An image state outside a dielectric in a pressing field

The image charge is 0.5, and its plane lies β = 1 behind the wall, so v = 0.125/(z + 1). In atomic units H = −½ d²/dz² + V on the continuum z > 0, with a hard wall at 0 and V = −v + 0.002z. Enclose E, the lowest level.

Bounds are rounded outwards (lower ones down, upper ones up), and coefficients so as to lower each tangent and raise the parabola. Gaps and percentages come from the printed numbers.

Near 0, v ≈ 0.125 − 0.125z, and far out v ≈ 0.125/z − 0.125/z². Since V ≥ −0.125/z, the Coulomb level with no nodes, n = 1, gives E ≥ −0.125²/(2·1²) = −1/128. V is convex in 1/z, so it lies above its tangent at z = 6, 0.02144 − 0.1639/z. Hence E ≥ 0.02144 − 0.1639²/(2·1²) ≥ 0.008. V is concave in z², so it lies below the parabola −0.01025 + 0.0001952z² that touches at z = 8.6. Its frequency is ω = √0.0003904, so E ≤ −0.01025 + 1.5ω ≤ 0.01939.

The positive function ψ = z (z + 19)^(7.41) exp(−0.45z) has
  Hψ/ψ = V − 0.10125 + 0.06/z + 3.7245/(z + 19) − 23.74905/(z + 19)².
Interval arithmetic shows that this exceeds 0.0134 everywhere, so by Barta's theorem E does too.
Some values, each from the unrounded v:
z | z·v | V | tangent | parabola | Hψ/ψ
0.2 | 0.0208 | −0.104 | −0.798 | −0.0102 | 0.225
0.8 | 0.0556 | −0.0678 | −0.183 | −0.0101 | 0.0334
2 | 0.0833 | −0.0377 | −0.0605 | −0.00947 | 0.0146
4 | 0.100 | −0.0170 | −0.0195 | −0.00713 | 0.0138
6 | 0.107 | −0.00586 | −0.00588 | −0.00322 | 0.0139
8 | 0.111 | 0.00211 | 9.53e-4 | 0.00224 | 0.0137
10 | 0.114 | 0.00864 | 0.00505 | 0.00927 | 0.0136
20 | 0.119 | 0.0340 | 0.0132 | 0.0678 | 0.0157
40 | 0.122 | 0.0770 | 0.0173 | 0.302 | 0.0335

Temple's E ≥ ⟨H⟩ − variance/(ρ − ⟨H⟩) needs a floor ρ under all but one level. The tangent at z = 11, with n = 2, gives 0.04313 − 0.3471²/(2·2²) ≥ 0.02807. That is used as ρ. The trial φ = z (1 + 0.26z)exp(−0.26z) has Hφ = z (0.1014 − 0.008788z)exp(−0.26z) + Vφ, so ⟨H⟩ ≈ 0.01449 − 0.01688 + 0.01648 = 0.01409, the first term being kinetic, with variance 5.75e-6. Subtracting 5.75e-6/0.0140 gives E ≥ 0.01367.

Lehmann's and Ritz's bounds from z (1 + αz)exp(−αz), with a geometric sequence of α chosen afresh in each row. The moments (uncertified) are Ritz's, and the variance is that of the mixture with the highest Temple bound. Gaps are relative to the last ⟨v⟩.
functions | first α | ratio | ⟨z⟩ | ⟨v⟩ | variance | lower | upper | gap/⟨v⟩ | seconds, given the α
1 | 0.26 | – | 8.24 | 0.0169 | 5.7e-6 | 0.01367 | 0.01409 | 0.025 | 0.01
2 | 0.2 | 1.2 | 7.97 | 0.0172 | 2.5e-6 | 0.01382 | 0.01400 | 0.011 | 0.009
3 | 0.33 | 1.2 | 8.01 | 0.0170 | 1.9e-7 | 0.013958 | 0.013972 | 8.2e-4 | 0.01
5 | 0.2 | 1.2 | 7.99 | 0.0170 | 1.0e-7 | 0.0139614 | 0.0139687 | 4.3e-4 | 0.01
8 | 0.3 | 1.2 | 7.99 | 0.0170 | 8.2e-10 | 0.013968448 | 0.013968503 | 3.2e-6 | 0.02
12 | 0.2 | 1.2 | 7.99 | 0.0170 | 7.4e-12 | 0.01396849888 | 0.01396849941 | 3.1e-8 | 0.03

So 0.01396849888 ≤ E ≤ 0.01396849941. Half of the variance comes from z < 17 with one function, and from z < 11 with 12. Relative to ⟨v⟩, the earlier lower bounds fall short of the best upper one by 128% (Coulomb), 35% (tangent) and 3.3% (Barta).

Varying the pressing field:
the pressing field | tangent | parabola | lower | upper
0.0007 | −0.00059 | 0.00659 | 0.002456 | 0.002458
0.0014 | 0.00424 | 0.01387 | 0.008976 | 0.008978
0.002 | 0.008 | 0.01939 | 0.013968 | 0.013969
0.0028 | 0.01266 | 0.0261 | 0.020086 | 0.020087
0.0056 | 0.02701 | 0.04636 | 0.038704 | 0.038705